Stretching zero-point energy of 2,3-dihydroselenophene

Consider the 6 bonds to hydrogen of 2,3-dihydroselenophene (SMILES C1=C[Se]CC1), leaving out all other motion: 1 is C–H (1.098 Å, a = 1.95 Å⁻¹); 2 is C–H (1.100 Å, a = 1.97 Å⁻¹); 3 is C–H (1.103 Å, a = 1.96 Å⁻¹); 4 is C–H (1.108 Å, a = 1.99 Å⁻¹); 5 is C–H (1.094 Å, a = 1.92 Å⁻¹); 6 is C–H (1.092 Å, a = 1.91 Å⁻¹). With Δrᵢ a bond's extension and aᵢ its Morse parameter, let xᵢ = aᵢΔrᵢ ∈ ℝ, pᵢ = −i∂/∂xᵢ and yᵢ = 1 − exp(−xᵢ). Wilson's kinetic matrix and B3LYP/def2-SVP force constants, rounded and without couplings under 0.4%, give symmetric matrices g and f. In cm⁻¹, H = p·gp + y·fy, with

p·gp = 68.9p₁² + 70.4p₂² + 69.7p₃² + 71.8p₄² + 66.8p₅² + 66.1p₆² − 3.5p₁p₂ − 3.1p₃p₄,
y·fy = 35700y₁² + 34300y₂² + 33800y₃² + 31700y₄² + 37900y₅² + 39200y₆² + 390y₁y₂ + 650y₃y₄.

Bound its lowest eigenvalue E. All claims are about this model, not about experiment.

Bounds, including any figure marked "at least", are rounded outwards (lower ones down, upper ones up); within lower bounds, ε and d·η/2 are rounded up, and the bonds' energies down. The percentages below come from the printed numbers.

Uncoupled, each bond would be a Morse oscillator with energy √(gᵢᵢfᵢᵢ) − gᵢᵢ/4, in all 1551.1276 + 1536.3369 + 1517.4561 + 1490.7117 + 1574.4380 + 1593.1706 = 9263.2409. Since |2gᵢⱼpᵢpⱼ| ≤ ε(gᵢᵢpᵢ² + gⱼⱼpⱼ²) for ε = |gᵢⱼ|/√(gᵢᵢgⱼⱼ), and likewise for f, paying for the cross terms leaves the shares (0.974, 0.974, 0.978, 0.978, 1, 1) of the gᵢᵢ and (0.994, 0.994, 0.99, 0.99, 1, 1) of the fᵢᵢ. So E ≥ 1526.4 + 1511.85 + 1493.25 + 1466.94 + 1574.43 + 1593.17 = 9166.04, and with one quantum in bond 4 the next level is at least 11994.59.

Completing a square with any vector field F(x) gives p·gp ≥ div F − F·g⁻¹F. Take F = N(y − η) for a matrix N with diagonal d, so that div F = Σdᵢ(1 − yᵢ), and put η = f⁻¹d/2. What remains is a quadratic form, and

E ≥ tr N − d·η/2 whenever f − Nᵀg⁻¹N ⪰ 0.

For N = diag(1552.9, 1538.4, 1525.5, 1499.3, 1591.1, 1609.6) that matrix has the pivots 678, 4.08, 396, 5.18, 1.81, 4.66, and E ≥ 9316.8 − 101.77. The choice N = √(gf) makes the matrix vanish. Its trace is half the sum of the harmonic frequencies 3011.2, 3075.1, 3088.2, 3155.7, 3182.3, 3219.4, which before their rounding is at least 9365.9123. It has d = (1568.17, 1553.75, 1534.69, 1508.47, 1591.14, 1609.70) and η = (0.0218, 0.0225, 0.0225, 0.0236, 0.0210, 0.0205), whose unrounded values give d·η/2 ≤ 102.8673.

From above, take the product of exp(−bᵢ(1 − mᵢ)xᵢ + bᵢyᵢ), with b = (22.76, 22.07, 22.02, 21.01, 23.82, 24.35) and means ⟨y⟩ = m = (0.0218, 0.0225, 0.0225, 0.0236, 0.021, 0.0205). Its energy is 4580.113 (kinetic) + 4580.847 (variances) + 102.821 (m·fm). Ritz's method multiplies it by polynomials in y. Each distance below is to the best opposite bound, 9263.050867 or 9263.050868, relative to the anharmonic correction 102.8673.

method | bound | distance | time
N diagonal | ≥ 9215.03 | 47% | 30 ms
N on bonds that meet (10 entries) | ≥ 9263.0450 | 0.0057% | 20 ms
N full (36 entries) | ≥ 9263.0450 | 0.0057% | 9 ms
degree 0 (1 function) | ≤ 9263.79 | 0.72% | 30 ms
degree 2 (28 functions) | ≤ 9263.063 | 0.012% | 30 ms
degree 4 (210 functions) | ≤ 9263.050879 | 1.2×10⁻⁵% | 50 ms
degree 6 (924 functions) | ≤ 9263.050868 | 9.7×10⁻⁷% | 60 ms

Temple's inequality, with the variance 0.0009155 at degree 6 and the next level's bound 11994.59, gives E ≥ 9263.050867. That beats the full N. So 9263.050867 ≤ E ≤ 9263.050868 for 2,3-dihydroselenophene, and the uncoupled value is too high by at least 0.19.

Forcing some entries of N to zero, and maximizing its trace again, shows what the 5 kinds of pair with the largest |NᵢⱼNⱼᵢ| are worth; the loss is the fall in the lower bound. Couplings are relative to the geometric mean of the diagonal, and the correlation of the y's is the Ritz state's.

pairs | bonds | in g | in f | correlation | loss
(1,2) | C–H, C–H | −0.025 | 0.006 | −0.015 | 30
(3,4) | C–H, C–H | −0.022 | 0.010 | −0.016 | 18
(1,3) | C–H, C–H | 0 | 0 | 0.000 | <0.3
(1,4) | C–H, C–H | 0 | 0 | 0.000 | <0.3
(1,5) | C–H, C–H | 0 | 0 | 0.000 | <0.3

For other masses, recalculate the full N, and the Ritz value at degree 6 with b and m adapted to the new g. A deuteron on bond 1 makes g₁₁ = 37.12 and 8853.5979 ≤ E ≤ 8853.6044. A deuteron on bond 2 makes g₂₂ = 37.97 and 8858.2256 ≤ E ≤ 8858.2320. A deuteron on bond 3 makes g₃₃ = 37.6 and 8863.3063 ≤ E ≤ 8863.3125. A deuteron on bond 4 makes g₄₄ = 38.71 and 8870.1898 ≤ E ≤ 8870.1960. A deuteron on bond 5 makes g₅₅ = 35.99 and 8847.5227 ≤ E ≤ 8847.5286. A deuteron on bond 6 makes g₆₆ = 35.61 and 8842.4591 ≤ E ≤ 8842.4650. In this model deuterium therefore prefers bond 6 (C–H), by at least 5.0 cm⁻¹.

Gaps and ratios use the printed bounds unless stated. Intermediate decimals and uncertified values are each rounded from full precision. The final lower bound is from Temple's inequality.